Weighted clusters for the spin-1/2 XXZ model in a field on the bond-decorated martini lattice, J = (1, 1, 1), Δ = 0.5, h = 0.8

Spins 1/2 sit on the infinite martini lattice with an extra site on every bond. Its 2D cell has ten sites (A1 to A3, B, C1 to C3, D1 to D3), and D2(0,1) is D2 shifted by (0,1) cells. Each cell's twelve bonds form three symmetry classes:
class 1, J₁ = 1: A1–C1, A1–C3, A2–C1, A2–C2, A3–C2, A3–C3 (making hexagons)
class 2, J₂ = 1: A1–D2, A2–D1, A3–D3 (making dimers)
class 3, J₃ = 1: B–D1, B–D2(0,1), B–D3(1,0) (making three-arm stars)
H = Σ J (SˣᵢSˣⱼ + SʸᵢSʸⱼ + Δ SᶻᵢSᶻⱼ) − h Σ Sᶻᵢ counts each bond once, with Δ = 0.5, h = 0.8 and ħ = 1. Bound the ground-state energy per site, e.

Bounds are rounded outwards (lower ones down, upper ones up), and the levels in the term-by-term sum down. Gaps and percentages come from the printed numbers.

Let t₁, t₂, t₃ be the means of ⟨SˣSˣ + SʸSʸ⟩ over each class, z₁, z₂, z₃ those of ⟨SᶻSᶻ⟩ over each class and m(A), m(B), m(C), m(D) those of ⟨Sᶻ⟩ over each letter's sites. Then e = 0.6 t₁ + 0.3 t₂ + 0.3 t₃ + 0.3 z₁ + 0.15 z₂ + 0.15 z₃ − 0.24 m(A) − 0.08 m(B) − 0.24 m(C) − 0.24 m(D). Let each bond take the field (4/15)|J| from an A site, (4/15)|J| from a B site, 0.4 |J| from a C site and 0.4 |J| from a D site. One bond splits by its total Sᶻ, with levels −0.125 ± √(0.5² + (1/15)²), −5/24, 11/24. Term by term, e ≥ −(6/5) × 0.6295 = −0.7554.

Any state bounds e from above. These repeat a unit along the given cell vectors, perhaps with commuting or disjoint gates on top, so that interval arithmetic can evaluate them on the infinite lattice.
optimized unit | repeated by | e ≤
ten unentangled spins | (1,0) (0,1) | −0.3943
ten spins with 12 commuting gates exp(−iθSᶻSᶻ), one a bond, in local axes | (1,0) (0,1) | −0.4592
two 10-site clusters | (1,0) (1,−2) | −0.4622
two 10-site clusters joined by three 4-site gates | (1,0) (1,−2) | −0.4761

For Anderson's cluster bound, spread one cell's total couplings, 6 for t₁, 3 for t₂, 3 for t₃, 3 for z₁, 1.5 for z₂, 1.5 for z₃, −2.4 for m(A), −0.8 for m(B), −2.4 for m(C) and −2.4 for m(D), over the matching terms in a cluster, to make an operator W. Averaged over its symmetry copies, ⟨W⟩ = 10e in the ground state, so e ≥ λ/10 for its lowest eigenvalue λ. The weights can be tuned, and other terms added with weights that cancel over equivalent places, since neither changes that average. These are six of 43 clusters tried with tuned weights, each the best trade-off of bound and simplicity in its size range, except V, picked as a weaker contrast:
I, a class-1 bond with its three neighbours and one further site: A1, C1, C3, D2, A2, B(0,−1)
II, a class-1 bond with its three neighbours and three further sites: A1, C1, C3, D2, A2, A3, B(0,−1), D3(1,−1)
III, A1 with its three neighbours and six further sites: A1, D2, B(0,−1), C1, C3, A2, A3, C2, D1(0,−1), D3(1,−1)
IV, A1 with its three neighbours and eight further sites: A1, D2, B(0,−1), C1, C3, A2, A3, C2, D1(0,−1), D3(1,−1), A2(0,−1), A3(1,−1)
V, a class-1 hexagon with its three neighbours and three further sites: A1, C1, A2, C2, A3, C3, D1, D2, D3, B, B(−1,0), B(0,−1)
VI, A1 with its three neighbours and ten further sites: A1, D2, B(0,−1), C1, C3, A2, A3, C2, D1(0,−1), D3(1,−1), D1, D3, A2(0,−1), A3(1,−1)

The table has certified lower bounds on e, with the number of free weights in brackets. The gap is from a row's best bound to the best trial state's energy, relative to that energy's magnitude, 0.4761.
cluster | sites | bonds by class | equal weights | tuned weights | added pair terms | added three-site terms | gap | seconds
I | 6 | 3+1+1 | −0.5408 | −0.5154 (6) | −0.5152 (10) | −0.5152 (26) | 8.2% | 0.2
II | 8 | 4+1+2 | −0.5324 | −0.5029 (12) | −0.4984 (26) | −0.4979 (95) | 4.6% | 0.9
III | 10 | 6+1+3 | −0.5398 | −0.4927 (9) | −0.4901 (17) | −0.4893 (48) | 2.8% | 1
IV | 12 | 6+3+3 | −0.5087 | −0.4904 (12) | −0.4881 (28) | −0.4871 (100) | 2.3% | 17
V | 12 | 6+3+3 | −0.5050 | none free | none free | none free | 6.1% | 0.5
VI | 14 | 6+5+3 | −0.5202 | −0.4876 (15) | −0.4855 (43) | not run | 2.0% | 24
On VI, tuned weights close 74% of the gap from −0.5202 and added pair terms 4.8%. The 10 sites of III beat the 12 of V by 0.0157.

Number the sites of V from 1 to 12. Equal weights put 1 for t₁ on 1–2, 1–6, 2–3, 3–4, 4–5, 5–6; 1 for t₂ on 1–8, 3–7, 5–9; 1 for t₃ on 7–10, 8–12, 9–11; 0.5 for z₁ on 1–2, 1–6, 2–3, 3–4, 4–5, 5–6; 0.5 for z₂ on 1–8, 3–7, 5–9; 0.5 for z₃ on 7–10, 8–12, 9–11; −0.8 for m(A) on 1, 3, 5; −4/15 for m(B) on 10, 11, 12; −0.8 for m(C) on 2, 4, 6; −0.8 for m(D) on 7, 8, 9. For total Sᶻ = −1, 0, 1, 2, 3, W's lowest levels are −3.8464, −4.7901, −5.0498, −4.9488, −4.7202, and no other sector goes below the least of them. Interval Cholesky factorization proves W ≥ −5.0499, so e ≥ −0.5050.

The best lower bound is the table's entry for VI with added pair terms, whose certificate isn't printed. So −0.4855 ≤ e ≤ −0.4761, which is 0.0818 to 0.0912 below the unentangled state's −0.3943. Diagonalizing 10 sites with periods (1,0) (0,1) gives an uncertified −0.4865, which the lower bound rules out for the infinite lattice.
uncertified mean | optimum of cluster VI | best trial state | difference × coefficient in e
t₁ | −0.2610 | −0.2620 | −0.0006
t₂ | −0.2666 | −0.2442 | 0.0067
t₃ | −0.2611 | −0.2542 | 0.0021
z₁ | −0.0703 | −0.0696 | 0.0002
z₂ | −0.0745 | −0.0629 | 0.0017
z₃ | −0.0709 | −0.0722 | −0.0002
m(A) | 0.0204 | 0.0201 | 0.0001
m(B) | 0.0239 | 0.0035 | 0.0016
m(C) | 0.2541 | 0.2504 | 0.0009
m(D) | 0.2492 | 0.2626 | −0.0032
The last column adds up to 0.0093, which differs from cluster VI's gap of 0.0094 owing to rounding.

Retuning cluster IV, without added terms, at other values of h gives these bounds, beside some of its uncertified means:
h | e ≥ | m(A) | m(B) | m(C) | m(D)
0.2 | −0.4250 | −0.04 | −0.04 | 0.13 | 0.13
0.4 | −0.4411 | −0.04 | −0.04 | 0.18 | 0.19
0.6 | −0.4627 | −0.03 | −0.02 | 0.22 | 0.21
1 | −0.5258 | 0.06 | 0.07 | 0.27 | 0.27
1.2 | −0.5669 | 0.12 | 0.14 | 0.29 | 0.30
1.6 | −0.6793 | 0.29 | 0.28 | 0.38 | 0.38
Used as a trial state at another h, the original ground state has energy e + (−0.3 m(A) − 0.1 m(B) − 0.3 m(C) − 0.3 m(D))(h − 0.8), which can't be below that row's bound. Since e ≤ −0.4761, h = 1.2 gives 0.3 m(A) + 0.1 m(B) + 0.3 m(C) + 0.3 m(D) ≤ (−0.5669 + 0.4761)/(−0.4) ≤ 0.227 and h = 0.4 gives 0.3 m(A) + 0.1 m(B) + 0.3 m(C) + 0.3 m(D) ≥ (−0.4411 + 0.4761)/0.4 ≥ 0.087.